Raising a lower bound one operator at a time: 6 electrons in 5 orbitals of formamidine with its H4–N1–C–N3 dihedral at 180°, in a state of higher spin

Formamidine (CH₄N₂, SMILES NC=N, with its heavy atoms numbered from the left), turned about its N1–C bond so that the dihedral H4–N1–C–N3 is 180° (from 8°). Bond lengths in Å: C–N3 1.26; N1–H4 1.01. We keep 6 electrons in 5 localized RHF/6-31G* orbitals, and freeze the other 18. Filled in the mean field: 1 = σ(N1–H4), 2 = p(N1), 3 = π(C–N3). Empty: 4 = π*(C–N3), 5 = σ*(N1–H4).

Let a_p and b_p remove an up and a down electron from orbital p, and E_pq = a_p†a_q + b_p†b_q. Then H = Σ h_pq E_pq + ½ Σ (pq|rs) (E_pq E_rs − δ_qr E_ps) is defined by these rounded integrals, with h_pq = h_qp and (pq|rs) = (qp|rs) = (rs|pq). Any others are set to zero. That can drop small repulsion integrals, apart from their mean field, which we add to h. With that and the rounding, this H is only a model of the active space. Energies are in millihartree.
h11 = −3077, h22 = −2617, h33 = −1902, h44 = −1735, h55 = −1982, h12 = −36, h13 = −2, h15 = −344, h23 = −93, h24 = 178, h25 = −10, h34 = −141, h45 = 2
(11|11) = 774, (11|22) = 536, (11|33) = 214, (11|44) = 285, (11|55) = 685, (22|22) = 612, (22|33) = 264, (22|44) = 343, (22|55) = 493, (33|33) = 525, (33|44) = 484, (33|55) = 206, (44|44) = 516, (44|55) = 270, (55|55) = 672
(12|12) = 45, (14|14) = 6, (15|15) = 169, (23|23) = 9, (24|24) = 50, (25|25) = 22, (34|34) = 135, (45|45) = 4
(11|12) = 3, (11|14) = 2, (11|15) = 56, (11|23) = 4, (11|24) = −92, (11|25) = 7, (11|34) = 47, (22|12) = 12, (22|14) = −3, (22|15) = 128, (22|23) = 10, (22|24) = −94, (22|25) = 4, (22|34) = 54, (22|45) = −2, (33|12) = −2, (33|15) = 28, (33|23) = −9, (33|24) = 58, (33|25) = −3, (33|34) = −58, (44|15) = 49, (44|23) = 9, (44|24) = 45, (44|25) = −2, (44|34) = 15, (55|12) = 2, (55|15) = 10, (55|23) = 4, (55|24) = −82, (55|25) = 6, (55|34) = 42
(12|13) = −3, (12|14) = −16, (12|15) = 3, (12|24) = −5, (12|25) = 26, (12|45) = −11, (14|25) = −10, (14|45) = 4, (15|24) = −34, (15|34) = 9, (23|24) = 4, (23|34) = 33, (24|25) = −2, (24|34) = −4, (25|45) = −9

Here we take a higher spin than the mean field has, and keep the same orbitals and geometry.

E₀ is the lowest energy of this finite-basis H for 6 electrons with total spin 1. ⟨H⟩ is linear in the moments γ_pq = ⟨E_pq⟩ and Γ(pq|rs) = ⟨E_pq E_rs⟩ − δ_qr γ_ps, the spin-free one- and two-electron reduced density matrices (RDMs). As H is real, we can take the state to be real, with γ_pq = γ_qp and Γ(pq|rs) = Γ(rs|pq) = Γ(qp|sr). Minimizing ⟨H⟩ over all values of the moments that meet a chosen set of necessary conditions is a semidefinite program, and gives a lower bound (the variational 2-RDM method, or bootstrap).

Our operators are the excitations E_pq, the triplet excitations M_pq = √6 b_p†a_q, the singlet pairs S_pq = b_q a_p + b_p a_q, the triplet pairs T_pq = √6 a_q a_p, the hole pairs S† and T†, and c_p = √2 a_p and c†. The square roots only clear fractions. Averaging a state over all directions of its spin leaves γ and Γ unchanged, so we always do so, for trial states too. Then γ and Γ determine the averages of our operators' products. Normal ordering gives
⟨E_pq†E_rs⟩ = δ_pr γ_qs + Γ(qp|rs)
⟨M_pq†M_rs⟩ = 3δ_pr γ_qs − Γ(qp|rs) − 2Γ(qs|rp)
⟨S_pq†S_rs⟩ = Γ(pr|qs) + Γ(ps|qr)
⟨T_pq†T_rs⟩ = Γ(pr|qs) − Γ(ps|qr)
For holes, add 2δ_pq w_rs + 2δ_rs w_pq − δ_ps w_rq − δ_rq w_ps to each Γ(pq|rs), where w = δ − γ.

The N-representability conditions that we impose are:
- Sum rules, two for the number of electrons and one for the total spin: Σ γ_pp = 6, Σ_r Γ(pq|rr) = 5γ_pq and Σ Γ(pq|qp) = −10.
- Box bounds: 0 ≤ γ_pp ≤ 2, 0 ≤ Γ(pp|qq) ≤ 4, and any other γ is within ±1 and Γ within ±2.
- ⟨A†A⟩ ≥ 0 for each single operator A above.
- The square O†O has ⟨O†O⟩ ≥ 0 for every real combination O of the operators in a chosen basis, so that their moment matrix ⟨A†B⟩ is positive semidefinite. It has a block for each type of operator, and the constant 1 counts as type E. Complete blocks give the P (S, T), Q (S†, T†) and G (E, M) conditions.

This H is small enough to diagonalize, so we do that first. To make a trial state, we take the main kets of the exact lowest state, and optimize and round their amplitudes. This trial state, which we don't normalize, gives an upper bound. In its kets, pq creates the singlet pair a_p†b_q† + a_q†b_p†, pp creates a_p†b_p†, and a lone p creates a_p†.
ψ = 100|11 22 3 4⟩ − 37|11 33 2 4⟩ − 9|22 55 3 4⟩ + 3|33 55 2 4⟩ − 2|15 22 3 4⟩ − 2|15 33 2 4⟩ + |15 44 2 3⟩
Its energy is U ≈ −9131.808, and its correlation energy, counted from the determinant of its most occupied natural orbitals, is 16.4. The orbitals hold 1.98, 1.88, 1.12, 1.00 and 0.02 electrons. By the gap we mean U minus the lower bound, and by a gain or loss a rise or fall of the lower bound. We also solve with complete blocks beforehand, and use that bound and E₀ to judge our progress and decide when to stop.

We start from 79 operators, and add 5 by a quick search that, after each solve, takes the candidate with the highest estimated gain per operator. That gives this basis:
Complete blocks: c, c†
Block E: all but E12, E21, E23, E25, E32, E42 and E52
Block M: all but M12, M25, M32, M42 and M52
Block S: all but S12, S23, S24 and S25
Block S†: all but S12†, S23† and S25†
Block T: all but T12, T23, T24 and T25
Block T†: all but T12†, T23†, T24† and T25†
The bound is then −9240.1.

At each step we look for single operators or small groups that would rule out the current minimizer, and shortlist them, mainly by cheap estimates that use ψ. We try each candidate by solving again, and keep the one that raises the bound most per operator. Those that we show or work through are picked afterwards: the winner, and a sample that favours large gains and violations. Choices are made before rounding, and ties or very near ties are broken arbitrarily. Gains, losses and computed bounds follow from the rounded gaps, so a very small gain or loss shows as zero. Moments, matrix entries, weights and other diagnostics are each rounded from unrounded values, so they can disagree in the last digits, or show as zero when small. Numbers are computed in floating point unless they are called proved. Proved bounds are rounded outwards, and the windows between them come from the printed numbers, as do percentages. By the minimizer we mean the optimal moments, taken near their analytic centre if they aren't unique.

The dual solution is a certificate: it writes ⟨H⟩ as the bound plus nonnegative terms, such as weighted squares. A term's slack is its value in ψ, so the slacks add up to the gap and show where the bound, or ψ, falls short. In a tight certificate, an operator's square can therefore have a large weight only if the operator nearly annihilates ψ. A certificate's split into squares isn't unique, so squares that we quote in different places can come from different splits. In tables, O combines the new operators, and perhaps some already in the basis, so that its square has a negative average at the minimizer.

Step 1. The gap is 108.3. We try 26 candidates, and show 6.
Slack in each block or other part of the certificate, leaving out any that rounds to zero: box bounds 28, single operators 2, E 28, M 42, S 2, S† 6.
The off-diagonal moments that lower the minimizer's energy most, relative to ψ, are Γ(15|51) = −0.23 (0.00 in ψ; coefficient 169 in ⟨H⟩, counting every term with this moment), Γ(25|55) = −2 (0.00 in ψ; coefficient 12 in ⟨H⟩), Γ(15|24) = 0.36 (0.02 in ψ; coefficient −68 in ⟨H⟩) and Γ(34|34) = −0.17 (0.00 in ψ; coefficient 135 in ⟨H⟩).
add | O | ⟨O†O⟩ | in ψ | gain
E25 | E25 + 0.9 E55 | −3.3 | 0.03 | 37.4
E32 | E32 + E35 | −4.5 | 0.89 | 31.1
M52 | M52 − 0.9 M22 − 0.9 M55 | −12 | 5.9 | 25.0
S25† | S22† + S25† | −5.4 | 0.12 | 31.6
T25 | T25 − T35 | −2.3 | 0.07 | 3.4
T23† | T23† + T35† | −7.9 | 2.6 | 18.6
We keep E25, which moves an electron from σ*(N1–H4) to p(N1). Since E25 takes an electron from the nearly empty σ*(N1–H4), it nearly annihilates ψ, and its square averages to only 0.0012 there. The new certificate has E25 in the square of E25 − 0.28 E45 + 0.16 E35 − 0.32 + …, with weight 45.

Step 2. The gap is 70.9. We try 24 candidates, and show 8.
Slack by part: box bounds 3, single operators 2, E 31, M 30, S 2, S† 3.
Terms with most slack, taking at most one from each block: the square of M24 + 0.69 M34 − 0.44 M33 + 0.24 M14 + … with weight 36 has 22; the square of E55 + 0.96 E11 − 0.79 E24 − 3.54 + … with weight 196 has 21.
Off the diagonal, the energy is lowered most by Γ(15|51) = −0.23 (0.00 in ψ; coefficient 169 in ⟨H⟩), Γ(34|34) = −0.18 (0.00 in ψ; coefficient 135 in ⟨H⟩), Γ(15|24) = 0.32 (0.02 in ψ; coefficient −68 in ⟨H⟩) and γ15 = 0.008 (−0.020 in ψ; coefficient −688 in ⟨H⟩).
The minimizer has Γ(12|51) = −2 (0.00 in ψ; coefficient 6 in ⟨H⟩). For A = T12† and B = T15†,
⟨A†A⟩ = 6 − 3γ11 − 3γ22 + Γ(11|22) − Γ(12|21) = 0.09
⟨A†B⟩ = −3γ25 + Γ(11|25) − Γ(12|51) = 1.91, ⟨B†B⟩ = 6 − 3γ11 − 3γ55 + Γ(11|55) − Γ(15|51) = 0.00
So O = A − B has ⟨O†O⟩ = −3.7, against less than 0.01 in ψ.
Adding T12† gains 11.7.
Other candidates:
add | O | ⟨O†O⟩ | in ψ | gain
M12 | M12 − M15 | −3.6 | 0.10 | 12.3
M25 | M11 − 0.9 M25 | −6.4 | 0.01 | 10.6
M52 | M11 − 0.6 M52 | −2.8 | 2.0 | 9.5
S24 | S34 − 0.8 S24 | −0.28 | 0.17 | 5.7
S12† | S12† + S15† | −3.8 | <0.01 | 22.1
S25† | S25† + 0.7 S11† − 0.6 S35† | −0.40 | 0.84 | 8.3
T12 | T15 − 0.4 T12 | −0.25 | 0.89 | 0.5
We keep S12†, which puts a singlet pair into σ(N1–H4) and p(N1). Since S12† puts an electron into the nearly full σ(N1–H4), it nearly annihilates ψ, and its square averages to only 0.0012 there. The new certificate has S12† in the square of S12† − 0.23 S14† − 0.1 S45† + 0.04 S13† + …, with weight 156, and its cross terms with S12† supply −32 of the coefficient −68 of Γ(15|24) in ⟨H⟩.

Step 3. The gap is 48.8. We try 22 candidates, and show 10.
Slack by part: single operators 0.9, E 21.3, M 19.1, S 2.3, S† 5.0, T† 0.2.
Terms with most slack: the square of M24 + 0.65 M34 − 0.41 M33 − 0.24 M23 + … with weight 41 has 17; the square of E55 + 0.88 E11 + 0.76 E22 − 3.38 + … with weight 192 has 16.
Off the diagonal, the energy is lowered most by Γ(15|51) = −0.20 (0.00 in ψ; coefficient 169 in ⟨H⟩), Γ(34|34) = −0.16 (0.00 in ψ; coefficient 135 in ⟨H⟩), γ15 = 0.007 (−0.020 in ψ; coefficient −688 in ⟨H⟩) and Γ(15|24) = 0.24 (0.02 in ψ; coefficient −68 in ⟨H⟩).
The minimizer has Γ(11|33) = 2.91 (2.22 in ψ) and γ22 = 1.72 (1.88 in ψ). For A = M12, B = M13, C = M23 and D = M33,
⟨A†A⟩ = 3γ22 − 2Γ(11|22) − Γ(12|21) = 0.082
⟨A†B⟩ = 3γ23 − 2Γ(11|23) − Γ(12|31) = 0.063, ⟨B†B⟩ = 3γ33 − 2Γ(11|33) − Γ(13|31) = 0.112
⟨A†C⟩ = −3Γ(12|32) = 0.000, ⟨B†C⟩ = −2Γ(12|33) − Γ(13|32) = −0.154, ⟨C†C⟩ = 3γ33 − 2Γ(22|33) − Γ(23|32) = 0.60
⟨A†D⟩ = −Γ(12|33) − 2Γ(13|32) = 0.252, ⟨B†D⟩ = −3Γ(13|33) = 0.05, ⟨C†D⟩ = −3Γ(23|33) = −0.50, ⟨D†D⟩ = 3γ33 − 3Γ(33|33) = 1.45
So O = A − 0.7B − 0.4C − 0.3D has ⟨O†O⟩ = −0.061, against 0.12 in ψ.
Adding M12 gains 1.3.
Other candidates:
add | O | ⟨O†O⟩ | in ψ | gain
E21 | E21 + 0.8 E25 − 0.7 E34 + 0.5 E31 + 0.4 E55 | −0.19 | 0.017 | 2.4
E23 | E23 − 0.6 E22 + 0.5 E33 | −0.48 | 0.12 | 17.6
E32 | E34 + 0.9 E32 − 0.6 E55 | −0.28 | 0.72 | 10.2
E42 | E15 − 0.2 E42 + 0.1 E43 + 0.1 E51 | −0.032 | 0.021 | 5.1
E52 | E14 + 0.1 E52 | −0.0069 | 0.026 | 0.6
M32 | M22 + 0.9 M32 − 0.4 M33 | −0.43 | 1.2 | 6.4
S24 | S34 − 0.7 S24 | −0.25 | 0.10 | 7.3
S23† | S23† + 0.9 S33† | −0.62 | 0 | 15.1
T12† | T13† + 0.9 T12† | −0.12 | 0.015 | 0.1
We keep E23, which moves an electron from π(C–N3) to p(N1). The new certificate has E23 in the square of E23 + 0.52 E34 + 0.34 E33 − 0.93 + …, with weight 71.

Step 4. The gap is 31.2. We try 20 candidates, and show 9.
Slack by part: single operators 0.6, E 14.8, M 9.0, S 1.3, S† 5.4, T† 0.1.
Terms with most slack: the square of E11 + 0.98 E55 − 0.84 E24 − 3.35 + … with weight 171 has 9; the square of M23 + 0.79 M33 − 0.78 M24 − 0.65 M14 + … with weight 13 has 7.
(a) The minimizer has Γ(11|22) = 3.29 (3.73 in ψ) and Γ(12|25) = −0.09 (0.03 in ψ; coefficient 52 in ⟨H⟩). For A = S12† and B = S25†,
⟨A†A⟩ = 2 − γ11 − γ22 + Γ(11|22) + Γ(12|21) = 0.01
⟨A†B⟩ = −γ15 + Γ(12|25) + Γ(15|22) = −0.14, ⟨B†B⟩ = 2 − γ22 − γ55 + Γ(22|55) + Γ(25|52) = 0.13
So O = A + 0.7B has ⟨O†O⟩ = −0.12, against 0.052 in ψ.
Adding S25† gains 5.5.
(b) The minimizer has Γ(12|53) = −0.25 (0.00 in ψ; coefficient 0 in ⟨H⟩) and γ33 = 1.49 (1.12 in ψ). For A = S15† and B = S23†,
⟨A†A⟩ = 2 − γ11 − γ55 + Γ(11|55) + Γ(15|51) = 0.00
⟨A†B⟩ = Γ(12|53) + Γ(13|52) = −0.25, ⟨B†B⟩ = 2 − γ22 − γ33 + Γ(22|33) + Γ(23|32) = 0
So O = A + B has ⟨O†O⟩ = −0.50, against 0.003 in ψ.
Adding S23† gains 8.0.
(c) The minimizer has Γ(22|33) = 2.52 (2.00 in ψ) and Γ(23|32) = −1.36 (−1.00 in ψ; coefficient 9 in ⟨H⟩). For A = E32, B = E34, C = E33 and D = E22,
⟨A†A⟩ = γ22 + Γ(23|32) = 0.33
⟨A†B⟩ = γ24 + Γ(23|34) = −0.17, ⟨B†B⟩ = γ44 + Γ(34|43) = 0.07
⟨A†C⟩ = γ23 + Γ(23|33) = 0.52, ⟨B†C⟩ = γ34 + Γ(33|34) = 0.04, ⟨C†C⟩ = γ33 + Γ(33|33) = 2.48
⟨A†D⟩ = Γ(22|23) = 0.18, ⟨B†D⟩ = Γ(22|34) = 0.03, ⟨C†D⟩ = Γ(22|33) = 2.52, ⟨D†D⟩ = γ22 + Γ(22|22) = 3.05
So O = A + B − 0.7C + 0.5D has ⟨O†O⟩ = −0.30, against 0.47 in ψ.
Adding E32 gains 16.8.
Gains from other candidates: E42 → 3.8; M25 → 0.1; M32 → 0.5; S23 → 0.1; S24 → 0.1; S25 → 2.2.
We keep E32, which moves an electron from p(N1) to π(C–N3).

Step 5. The gap is 14.38. We try 19 candidates, and show 7.
Slack by part: E 6.5, M 1.6, S 0.7, S† 5.6.
Terms with most slack: the square of E55 + 0.95 E11 + 0.86 E22 − 3.6 + … with weight 161 has 2.8; the square of S12† − 0.37 S14† − 0.29 S13† − 0.11 S45† + … with weight 145 has 2.2.
(a) The minimizer has Γ(15|24) = 0.17 (0.02 in ψ; coefficient −68 in ⟨H⟩) and Γ(15|51) = −0.04 (0.00 in ψ; coefficient 169 in ⟨H⟩). For A = E15, B = E42, C = E43 and D = E51,
⟨A†A⟩ = γ55 + Γ(15|51) = 0.036
⟨A†B⟩ = Γ(15|24) = 0.174, ⟨B†B⟩ = γ22 + Γ(24|42) = 0.93
⟨A†C⟩ = Γ(15|34) = −0.014, ⟨B†C⟩ = γ23 + Γ(24|43) = 0.30, ⟨C†C⟩ = γ33 + Γ(34|43) = 0.35
⟨A†D⟩ = Γ(15|15) = −0.22, ⟨B†D⟩ = Γ(15|42) = −0.02, ⟨C†D⟩ = Γ(15|43) = 0.00, ⟨D†D⟩ = γ11 + Γ(15|51) = 1.93
So O = A − 0.2B + 0.2C + 0.1D has ⟨O†O⟩ = −0.036, against 0.013 in ψ.
Adding E42 gains 3.07.
(b) The minimizer has Γ(11|22) = 3.58 (3.73 in ψ) and Γ(12|25) = −0.04 (0.03 in ψ; coefficient 52 in ⟨H⟩). For A = S12†, B = S25† and C = S35†,
⟨A†A⟩ = 2 − γ11 − γ22 + Γ(11|22) + Γ(12|21) = 0.01
⟨A†B⟩ = −γ15 + Γ(12|25) + Γ(15|22) = −0.083, ⟨B†B⟩ = 2 − γ22 − γ55 + Γ(22|55) + Γ(25|52) = 0.13
⟨A†C⟩ = Γ(13|25) + Γ(15|23) = 0.03, ⟨B†C⟩ = −γ23 + Γ(23|55) + Γ(25|53) = −0.27, ⟨C†C⟩ = 2 − γ33 − γ55 + Γ(33|55) + Γ(35|53) = 0.68
So O = A + 0.8B + 0.3C has ⟨O†O⟩ = −0.090, against 0.0030 in ψ.
Adding S25† gains 2.39.
Gains from other candidates: E21 → 2.51; M52 → 0.04; S23† → 1.34; T12† → 0.00; T25† → 0.43.
We keep E42, which moves an electron from p(N1) to π*(C–N3).

Step 6. The gap is 11.31. We try 18 candidates, and show 6.
Off the diagonal, the energy is lowered most by γ15 = −0.006 (−0.020 in ψ; coefficient −688 in ⟨H⟩), Γ(15|51) = −0.05 (0.00 in ψ; coefficient 169 in ⟨H⟩) and Γ(34|34) = −0.06 (0.00 in ψ; coefficient 135 in ⟨H⟩).
add | O | ⟨O†O⟩ | in ψ | gain
E12 | E13 − 0.9 E12 − 0.7 E35 + 0.5 E14 − 0.3 E34 | −0.036 | 0.025 | 0.37
E21 | E25 + 0.6 E21 + 0.3 E31 | −0.065 | 0.0032 | 2.95
M12 | M15 − 0.3 M12 − 0.3 M22 + 0.2 M55 − 0.1 M51 | −0.0054 | 0.038 | 0.26
M32 | M15 − 0.5 M22 − 0.2 M32 − 0.1 M51 | −0.030 | 0.0026 | 0.99
S23† | S23† + 0.9 S22† | −0.10 | 0 | 1.81
S25† | S12† + 0.5 S25† | −0.057 | 0.025 | 3.10
We keep S25†, which puts a singlet pair into p(N1) and σ*(N1–H4). The new certificate has S25† in the square of S12† − 0.43 S14† + 0.19 S25† + 0.16 S15† + …, with weight 140, and its cross terms with S25† supply all of the coefficient 52 of Γ(12|25) in ⟨H⟩.

Step 7. The gap is 8.21. We try 18 candidates, and show 6.
Slack by part: E 3.6, M 0.1, S 0.6, S† 3.9.
Terms with most slack: the square of S14† − 0.91 S12† + 0.69 S13† − 0.2 S25† + … with weight 65 has 1.3; the square of E45 − 0.12 E25 + 0.09 E15 − 0.05 E35 + … with weight 128 has 1.1; the square of S55 + 0.48 S44 − 0.29 S15 − 0.11 S35 + … with weight 30 has 0.30.
add | O | ⟨O†O⟩ | in ψ | gain
E52 | E25 + 0.04 E52 − 0.03 E54 | −0.0021 | 0.0051 | 0.28
M32 | M13 − 0.9 M22 + 0.9 M23 − 0.3 M32 + 0.3 M33 | −0.051 | 0.042 | 0.03
S25 | S35 − 0.7 S25 | −0.033 | 0.015 | 0.27
S23† | S23† + 0.7 S12† + 0.6 S22† | −0.083 | 0.0006 | 0.65
T12† | T12† + 0.5 T13† | −0.014 | 0.0033 | 0.04
T25† | T15† + 0.3 T25† + 0.1 T35† | −0.0075 | 0.00051 | 0.22
We keep S23†, which puts a singlet pair into p(N1) and π(C–N3).

Step 8. The gap is 7.56. We try 17 candidates, and show 9.
(a) The minimizer has Γ(11|22) = 3.693 (3.726 in ψ) and Γ(12|21) = −1.844 (−1.863 in ψ; coefficient 45 in ⟨H⟩). For A = T12† and B = T13†,
⟨A†A⟩ = 6 − 3γ11 − 3γ22 + Γ(11|22) − Γ(12|21) = 0.0041
⟨A†B⟩ = −3γ23 + Γ(11|23) − Γ(12|31) = −0.024, ⟨B†B⟩ = 6 − 3γ11 − 3γ33 + Γ(11|33) − Γ(13|31) = 0.057
So O = A + 0.4B has ⟨O†O⟩ = −0.0060, against 0.0024 in ψ.
Adding T12† gains 0.14.
(b) The minimizer has Γ(25|52) = −0.0322 (−0.016 in ψ; coefficient 22 in ⟨H⟩), γ22 = 1.87, γ55 = 0.0331 and Γ(25|25) = −0.063. For O = E25 + 0.03 E52,
⟨O†O⟩ = [γ55 + Γ(25|52)] + 0.0009[γ22 + Γ(25|52)] + 0.06Γ(25|25) = 0.00090 + 0.00165 − 0.00378 = −0.00123, against 0.0029 in ψ.
Adding E52 gains 0.26.
(c) The minimizer has Γ(35|53) = −0.033 (−0.010 in ψ; coefficient 0 in ⟨H⟩) and Γ(45|54) = −0.032 (−0.009 in ψ; coefficient 4 in ⟨H⟩). For A = E35, B = E45, C = E21 and D = E31,
⟨A†A⟩ = γ55 + Γ(35|53) = 0.0004
⟨A†B⟩ = Γ(35|54) = 0.0004, ⟨B†B⟩ = γ55 + Γ(45|54) = 0.0007
⟨A†C⟩ = Γ(12|35) = 0.0114, ⟨B†C⟩ = Γ(12|45) = 0.0087, ⟨C†C⟩ = γ11 + Γ(12|21) = 0.126
⟨A†D⟩ = γ15 + Γ(13|35) = −0.016, ⟨B†D⟩ = Γ(13|45) = −0.010, ⟨C†D⟩ = Γ(12|31) = −0.307, ⟨D†D⟩ = γ11 + Γ(13|31) = 0.82
So O = A + 0.8B − 0.6C − 0.2D has ⟨O†O⟩ = −0.0065, against 0.0092 in ψ.
Adding E21 gains 0.42.
Gains from other candidates: E12 → 0.06; M12 → 0.02; M32 → 0.05; S12 → 0.01; S23 → 0.09; S24 → 0.06.
We keep E21, which moves an electron from σ(N1–H4) to p(N1). To see why E21 and E31 go together, note that E21|11 33 2 4⟩ = E31|11 22 3 4⟩. These kets have amplitudes −37 and 100 in ψ, so they cancel in E21 + 0.37 E31. Its square averages to 0.0008 in ψ, against 0.12 for E21 alone. The new certificate has E21 in the square of E35 + 0.89 E45 − 0.44 E21 − 0.22 E25 − 0.13 E31 + 0.79 + …, with weight 68, and its cross terms with E21 supply 13 of the coefficient 52 of Γ(12|25) in ⟨H⟩.

With 8 operators added, the bound is −9138.95 and the gap is 7.14. We stop here, because little is left to gain in this way.

Gains from completing one block: E → 0.41; M → 0.10; S → 0.40; T → 0.00; T† → 0.31.
Completing every block, which gives all of P, Q and G, would leave a gap of 6.32. Adding the T1 and T2 conditions as well, ⟨O†O + OO†⟩ ≥ 0 for every cubic O, would leave 0.987.

To see which of the first 7 choices still matter, we take each out of the final basis in turn:
operators | gain when added | loss if removed now
E25 | 37.4 | 0.83
S12† | 22.1 | 1.97
E23 | 17.6 | 0.38
E32 | 16.8 | 5.38
E42 | 3.07 | 2.87
S25† | 3.10 | 0.24
S23† | 0.65 | 0.85

The sum-of-squares certificate for the conditions that we chose, rounded to rational numbers and verified in exact arithmetic, proves E₀ ≥ −9138.96. These are some of its main squares:
weight | operator | slack
402 | E15 + 0.13 E22 + 0.12 E51 − 0.12 E24 + … | 0.8
324 | E11 + 0.99 E55 + 0.71 E22 − 3.44 + … | 0.2
149 | E34 − 0.42 E24 + 0.17 E43 − 0.17 + … | 0.03
125 | S11† + 0.12 S55† + 0.09 S15† + 0.09 S22† + … | 0.5
27 | S55 − 0.3 S15 + 0.11 S11 − 0.06 S35 + … | 0.2
16 | M11 + 0.43 M23 + 0.35 M55 + 0.33 M21 + … | 0.1
Note that E15|22 55 3 4⟩ = E51|11 22 3 4⟩. These kets have amplitudes −9 and 100 in ψ, so they cancel in E15 + 0.09 E51. Its square averages to 0.0032 in ψ, against 0.019 for E15 alone.

With the trial state, we have proved −9138.96 ≤ E₀ ≤ −9131.80, a window of 7.16, or 44% of ψ's correlation energy. Our earlier diagonalization gave E₀ ≈ −9132.66, so the lower bound is off by 6.30 and the upper by 0.86.